Is there a gap in a four-state chain with the moves 01 ↔ 13, 03 ↔ 20, 10 ↔ 23 and 21 ↔ 32?

Each site of an infinite chain has the states |0⟩, |1⟩, |2⟩, |3⟩, and H = Σhᵢ, where hᵢ acts on 2 consecutive sites as P₁ + P₂ + P₃ + P₄, with orthogonal projectors on
P₁: 3|01⟩ + 2|13⟩
P₂: 2|03⟩ − |20⟩
P₃: |10⟩ + |23⟩
P₄: 3|21⟩ − |32⟩
Bound Δ, the infimum of the positive spectrum over all finite defects and domain walls between zero-energy states.

All bounds are rounded outwards (lower ones down, upper ones up). The percentage width comes from the printed bounds, as does the percentage after “at least”, which is rounded down.

Up to period 3, the repeating patterns on which no term acts are 0, 1, 2 and 3.

Upper bounds. H maps a finite defect in such patterns only to other shapes and positions of it, and any positive level among these is at least Δ (z is the Bloch phase per step, tried at ±1). A search of hundreds of defects for low levels gave these examples:
- …333 2 111… only hops, in steps of 1. On it 10H = 10 − 3z − 3z⁻¹. At z = 1 this is 2/5.
- …222 0 333… only hops, in steps of 1. On it 5H = 5 − 2z − 2z⁻¹. At z = 1 this is 1/5.
- …000 1 333… only hops, in steps of 1. On it 13H = 13 + 6z + 6z⁻¹. At z = −1 this is 1/13.

On 3 sites, h₁+h₂ splits the strings on which it acts into connected classes. Those with the lowest nonzero levels are:
001 013 133: [[9,6,0], [6,13,6], [0,6,4]]/13, eigenvalues 0, 7/13, 19/13
010 023 130 (and 1 more with this spectrum): [[31,13,12], [13,13,0], [12,0,8]]/26, characteristic polynomial x(26x² − 52x + 17), eigenvalues 0, (26 − 3√26)/26, (26 + 3√26)/26
021 032 202: [[9,−3,0], [−3,9,−4], [0,−4,2]]/10, characteristic polynomial x(25x² − 50x + 23), eigenvalues 0, (5 − √2)/5, (5 + √2)/5
031 201 213 310 323: [[104,−52,0,0,0], [−52,116,60,0,0], [0,60,157,0,−39], [0,0,0,65,65], [0,0,−39,65,78]]/130, characteristic polynomial x(20x² − 40x + 11)(65x² − 130x + 64), eigenvalues 0, (10 − 3√5)/10, (65 − √65)/65, (65 + √65)/65, (10 + 3√5)/10
033 203 220: [[4,−2,0], [−2,5,−2], [0,−2,1]]/5, eigenvalues 0, 3/5, 7/5
103 120 233: [[13,−4,5], [−4,2,0], [5,0,5]]/10, characteristic polynomial x(5x² − 10x + 3), eigenvalues 0, (5 − √10)/5, (5 + √10)/5
210 223 303 320: [[14,5,0,−3], [5,5,0,0], [0,0,8,−4], [−3,0,−4,3]]/10, characteristic polynomial x(x − 1)(100x² − 200x + 53), eigenvalues 0, (10 − √47)/10, 1, (10 + √47)/10
211 321 332: [[9,−3,0], [−3,10,−3], [0,−3,1]]/10, eigenvalues 0, 7/10, 13/10

Lower bounds. Let εₘ be the least nonzero level of m consecutive terms with open ends. Terms more than 1 apart commute, so their products are ≥ 0, and ‖h‖ ≤ 1. Squaring the block and adding its translates, as Knabe did, then gives Δ ≥ (mεₘ − 1)/(m − 1), which no length below makes positive. More flexibly, a semidefinite program makes Σᵢⱼhᵢhⱼ/(m − |i − j|) − γΣhᵢ/m + Y⊗1 − 1⊗Y ≥ 0 on the block, where Y acts on the excited states of m − 1 terms, within each class of strings that they connect. Over all translates Y cancels and only distant products are missing, so H² ≥ γH and Δ ≥ γ.
m | largest matrix | εₘ ≥ | in the class of | unknowns in Y | γ | seconds
2 | 5 | 0.3144 | 210 | 4 | fails (≈ −0.18) | 0.02
3 | 10 | 0.1523 | 0031 | 50 | 0.0212 | 0.2
4 | 21 | 0.1061 | 01100 | 476 | 0.0586 | 0.6
5 | 49 | 0.0943 | 011000 | 4174 | 0.0685 | 13
6 | 128 | 0.0861 | 0003011 | – | not run | 0.8

What mattered at m = 4. Each version of that inequality is limited by a worst block state (uncertified), whose products at distance 0, 1, … add up to about the best γ, in units of its energy. With Y = 0 it has 9, 34, 42, 15% of its energy on successive terms, whereas Y forces equal shares.
version | % of its energy in the leading parts of h | products by distance | γ
Y = 0 | P₁: 39, P₃: 24, P₄: 19, P₂: 18 | 1.000, −1.204, 0.021, 0.002 | none
no products beyond distance 1 | P₃: 34, P₁: 33, P₂: 24, P₄: 9 | 1.000, −1.044 | none
full | P₁: 46, P₃: 20, P₄: 18, P₂: 16 | 1.0000, −0.9575, 0.0139, 0.0023 | 0.0586

So 0.0685 ≤ Δ ≤ 1/13, a width of 11% of the upper bound. The level ε₆ exceeds Δ by at least 11%.